Quantum bond vibrations in a C₂₆H₁₆ skeleton with six six-membered rings

In a Su–Schrieffer–Heeger model without Coulomb terms, 26 π electrons in all, each of spin ½, move on 26 carbon atoms, bonded along 1–2–3–4–5–6–7–8–9–10–11–12–13–14–1, 4–13, 6–11, 8–18–17–16–15–9, 16–22–21–20–19–17, 19–26–25–24–23–20. The one-electron matrix h has −t on each of the 31 bonds, and each t is the coordinate of its own untruncated oscillator, with the potential (t − 1)²/κ and the quantum ω. In units of an unstrained bond's hopping, κ = 0.8 and ω = 0.1. Enclose the ground energy E, counted from the free oscillators' zero-point energy.

Bounds are rounded outwards (lower ones down, upper ones up), and both terms of a bond's energy are rounded so as to lower it. The tables' gaps come from the printed numbers.

At t = 1, det(x + h) = (x − 1)(x + 1)(x²⁴ − 30x²² + 389x²⁰ − 2871x¹⁸ + 13372x¹⁶ − 41181x¹⁴ + 85360x¹² − 118745x¹⁰ + 108318x⁸ − 61650x⁶ + 19935x⁴ − 3026x² + 121). The occupied Hückel levels are −2.523, −2.378, −2.124, −1.819, −1.559, −1.473, −1.361, −1.230, −1.090, −1.000, −0.753, −0.618, −0.244, which before rounding give −36.341. A Lewis structure that doubles 1–14, 2–3, 4–5, 6–7, 8–18, 9–15, 10–11, 12–13, 16–17, 19–26, 20–23, 21–22, 24–25, at t = 1.8, gives E ≤ −13·2.8 = −36.4.

At any geometry the electrons' energy is at least −tr|X|, with X = h − μ, and tr|X| ≤ tr(A + XA⁻¹X)/2 for every matrix A > 0. That is quadratic in the t's, so H lies above a set of softened harmonic oscillators. For μ = 0 and a diagonal A, each atom adds −A/2. A bond gains −ct², with c the mean of 1/A on its two atoms, and its ground energy is −c/(1 − κc) + (ω/2)(√(1 − κc) − 1).
A = 2.4, as in McClelland's bound, gives E ≥ −26·1.2 − 31(0.625 + 0.0092) = −50.8602. Better, take A = 2.2 on the 16 atoms with two bonds and 2.6 on the ten atoms with three bonds:
seven bonds of type 2–2: c = 5/11, 1 − κc = 7/11, energy −0.7143 − 0.0102
18 bonds of type 2–3: c = 60/143, 1 − κc = 95/143, energy −0.6316 − 0.0093
six bonds of type 3–3: c = 5/13, 1 − κc = 9/13, energy −0.5556 − 0.0084
So E ≥ −(16·2.2 + 10·2.6)/2 − 7·0.7245 − 18·0.6409 − 6·0.564 = −50.5917.

From above, relaxing the bonds to t = 1 + κp, with p the bond order, moves the levels to −3.65, −3.45, −3.11, −2.69, −2.33, −2.20, −2.02, −1.83, −1.58, −1.46, −1.17, −1.01, −0.46, at an elastic cost of 8.824. From the unrounded levels, that determinant gives E ≤ −45.103, and mixing in states with one phonon and one electron–hole pair gives E ≤ −45.210 (40 ms). The unrounded levels' HOMO–LUMO gap goes from 0.487 to 0.916. The tables give upper minus lower bound relative to the upper bound's gain over Hückel, here 8.869. The choice A = |X|, with μ at the Fermi level, makes the inequality exact at one geometry. At the relaxed one its diagonal is 2.02, 2.02, 1.96, 2.31, 1.83, 2.32, 1.82, 2.31, 2.32, 1.82, 2.32, 1.83, 2.31, 1.96, 1.85, 2.29, 2.27, 1.86, 2.26, 2.30, 1.96, 1.97, 1.98, 2.03, 2.02, 1.99. The first two rows are worked above, and each later bound is a separate certificate with a full matrix A.
A | E ≥ | gap
a number | −50.8602 | 64%
by number of bonds | −50.5917 | 61%
|X| with every t ≈ 1.47 | −45.975 | 8.6%
|X| at the relaxed geometry | −45.583 | 4.2%
optimized (10 ms) | −45.570 | 4.1%

At the relaxed geometry the comparison potential touches the true one and is convex, so for classical nuclei that geometry is the global minimum (to 10⁻⁶ in energy). The optimized A leaves frequencies of 0.52 to 0.83 times ω. Against the determinant it loses 0.467, 2.4% of that in the potential's minimum and 97.6% in zero-point energy, while the phonon admixture gains 0.107. Uncertified:
bonds | Hückel p | relaxed t | mean t in the lower bound
1–2 | 0.58 | 1.41 | 1.42
1–14 | 0.74 | 1.64 | 1.62
2–3 | 0.74 | 1.63 | 1.62
3–4, 13–14 | 0.53 | 1.38 | 1.39
4–5, 12–13 | 0.62 | 1.53 | 1.51
4–13 | 0.47 | 1.38 | 1.38
5–6 | 0.58 | 1.46 | 1.46
6–7 | 0.59 | 1.47 | 1.47
6–11 | 0.45 | 1.36 | 1.36
7–8 | 0.61 | 1.50 | 1.49
8–9 | 0.46 | 1.36 | 1.36
8–18, 9–15 | 0.56 | 1.42 | 1.43
9–10 | 0.60 | 1.50 | 1.49
10–11 | 0.59 | 1.48 | 1.47
11–12 | 0.58 | 1.45 | 1.46
15–16 | 0.64 | 1.56 | 1.54
16–17 | 0.48 | 1.37 | 1.37
16–22, 20–21 | 0.49 | 1.34 | 1.35
17–18 | 0.66 | 1.57 | 1.55
17–19 | 0.44 | 1.31 | 1.32
19–20 | 0.55 | 1.47 | 1.46
19–26 | 0.60 | 1.48 | 1.48
20–23 | 0.58 | 1.48 | 1.47
21–22 | 0.79 | 1.67 | 1.65
23–24 | 0.70 | 1.56 | 1.56
24–25 | 0.63 | 1.50 | 1.49
25–26 | 0.69 | 1.56 | 1.56

one change | range of relaxed t | E ≥, relaxed A | E ≥, optimized A | E ≤ | gap
ω = 0.03 | as above | −45.248 | −45.246 | −45.137 | 1.2%
ω = 0.3 | as above | −46.540 | −46.447 | −45.393 | 12%
ω = 0.5 | as above | −47.497 | −47.275 | −45.545 | 19%
ω = 1 | as above | −49.890 | −49.207 | −45.848 | 35%
κ = 0.1 | 1.04 to 1.08 | −37.506 | −37.505 | −37.449 | 5.1%
κ = 0.2 | 1.09 to 1.16 | −38.666 | −38.665 | −38.557 | 4.9%
κ = 0.3 | 1.13 to 1.24 | −39.824 | −39.820 | −39.664 | 4.7%
κ = 1.2 | 1.43 to 2.04 | −50.181 | −50.161 | −49.670 | 3.7%
κ = 1.5 | 1.51 to 2.32 | unstable | −53.611 | −53.035 | 3.5%